54 bosons on Haldane's sphere at 2l = 17 with Coulomb repulsion

N = 54 bosons share the 18 orbitals of one Landau level on a sphere, a finite shell with l = 17/2. That is one flux quantum above the value 2l = (1/3) N − 2 of the Read–Rezayi ν = 3 state. With n_m the number of pairs of angular momentum 2l − m (m even), and Haldane's pseudopotentials V_m as coefficients,
H = 0.9344 n₀ + 0.3608 n₂ + 0.2714 n₄ + 0.2314 n₆ + 0.2087 n₈ + 0.1945 n₁₀ + 0.1855 n₁₂ + 0.1799 n₁₄ + 0.177 n₁₆.
These are the rounded values for 1/r (in units of e²/εℓ) in the n = 0 Landau level, with r the chord in magnetic lengths ℓ and radius √(17/2). There is no neutralizing background. Bound the ground-state energy E.

Bounds are rounded outwards (lower ones down, upper ones up), and the certificate's constant down. Gaps come from the printed numbers, and the shares of the excess are rounded to sum to 100%.

The 9 numbers n_m ≥ 0 sum to 1431. Spread evenly over the pair states they give 562.80, the mean energy of all 1.0×10¹⁶ states. The occupations 5 0 0 0 19 0 0 0 0 0 0 19 0 0 0 0 11 0 of the L_z orbitals give E ≤ 492.38. An unrestricted condensate (0.3 s) gives E ≤ 497.04. Gaps to the best upper bound are given as shares of the 70.42 gained below that mean.

Minimizing ⟨H⟩ over mean n_m, under conditions that every state obeys, bounds E from below. The rank-k density multipole has the square G_k = 54 + 2 Σ R_k(m) n_m ≥ 0, where the 6j symbol in R_k(m) = 18(−1)^m{17/2 17/2 17−m; 17/2 17/2 k} makes it a polynomial in x = (17 − m)(18 − m)/161.5 − 1: R₁ = x, R₂ = (969 x² + 6 x − 323)/640.
With G₁ alone, the minimum 361.41 has n₄ = 757.08 and n₆ = 673.92, where R₁ ≈ 0.127, −0.183 and G₁ = 0. Dually, with rounded multipliers, every V_m ≥ 0.2550 + 0.1292 R₁, and Σ R_k n_m ≥ −27, so E ≥ 1431·0.2550 − 27·0.1292 ≥ 361.41.
With G₁ and G₂ alone, the minimum 399.30 has n₂ ≈ 485.03, n₄ ≈ 602.48 and n₁₆ ≈ 343.49, where R₂ ≈ −0.142, −0.479, 0.963 and G₁ = G₂ = 0. Dually, again with rounded multipliers, every V_m ≥ 0.2838 + 0.1799 R₁ + 0.0736 R₂, so E ≥ 1431·0.2838 − 27·0.2535 ≥ 399.27.
With G₁, …, G₃ alone, the minimum 441.64 has n₀ ≈ 66.83, n₂ ≈ 666.45, n₈ = 213.96 and n₁₀ ≈ 483.76, where R₃ ≈ 0.511, −0.452, 0.454, 0.296 and G₁ = G₂ = G₃ = 0.
With G₁, …, G₄ alone, the minimum 468.12 has n₀ ≈ 129.59, n₂ ≈ 497.97, n₆ ≈ 184.12, n₈ ≈ 477.66 and n₁₆ ≈ 141.65, where R₄ ≈ 0.325, −0.325, 0.283, −0.175, 0.876 and G₁ = G₂ = G₃ = G₄ = 0.
Each row gives the bound, and the multipole that its minimum violates most, both from unrounded n_m.
conditions | E ≥ | gap | worst multipole | time
G_k, k ≤ 1 | 361.41 | 186% | G₂ = −1286 | <1 ms
G_k, k ≤ 2 | 399.30 | 132% | G₃ = −1268 | <1 ms
G_k, k ≤ 3 | 441.64 | 72% | G₄ = −834 | 1 ms
G_k, k ≤ 4 | 468.12 | 34% | G₅ = −437 | 1 ms
G_k, k ≤ 5 | 472.87 | 28% | all ≥ 0 | 2 ms
Onsager's choice, subtracting the potential's own multipole expansion, gives 464.96 (gap 39%).

A rounded certificate for the full linear program subtracts
0.1592 G₁ + 0.1287 G₂ + 0.0857 G₃ + 0.0415 G₄ + 0.0113 G₅
from H, leaving the constant −23.025600 and pair energies ≥ 0.346477. So E ≥ 1431·0.346477 − 23.025600 ≥ 472.78. The best trial state's excess of 19.60 over that sits, by unrounded values, in G₂ (29%), G₁ (29%), G₃ (19%), G₄ (12%), n₄ (6%) and G₅ (4%), with the other 1% in smaller terms. The unrounded certificate, which isn't printed, proves the stronger 472.87.

In all, 472.87 ≤ E ≤ 492.38, with the lower bound from the unrounded certificate.

The mean n_m at each optimum, and the structure factor from all the unrounded n_m (uncertified):
m | x | spread evenly | linear program | best trial
0 | 0.89 | 292.89 | 141.97 | 177.02
2 | 0.49 | 259.42 | 449.91 | 385.17
4 | 0.13 | 225.95 | 0 | 99.51
6 | −0.18 | 192.47 | 426.97 | 317.38
8 | −0.44 | 159.00 | 128.19 | 161.41
10 | −0.65 | 125.53 | 0 | 50.63
12 | −0.81 | 92.05 | 223.36 | 155.14
14 | −0.93 | 58.58 | 60.60 | 82.82
16 | −0.99 | 25.11 | 0 | 1.93
G_k/54 for k = 1, …, 12, linear program: 0, 0, 0, 0, 0, 1.48, 14.85, 6.77, 0.27, 1.96, 0.74, 5.57.
Best trial: 0.66, 0.82, 0.83, 1.03, 1.33, 2.70, 10.58, 4.82, 2.76, 2.50, 2.24, 4.52.

Adding ⟨H⟩ ≤ 492.38 and extremizing each quantity proves that every ground state has 141.96 ≤ ⟨n₀⟩ ≤ 193.96, 187.28 ≤ ⟨n₂⟩ ≤ 475.52, ⟨G₇⟩ ≤ 814.89 and G₁ ≤ 122.6. As L(L + 1) = 80.75 G₁, its angular momentum is L ≤ 98, out of a possible 459.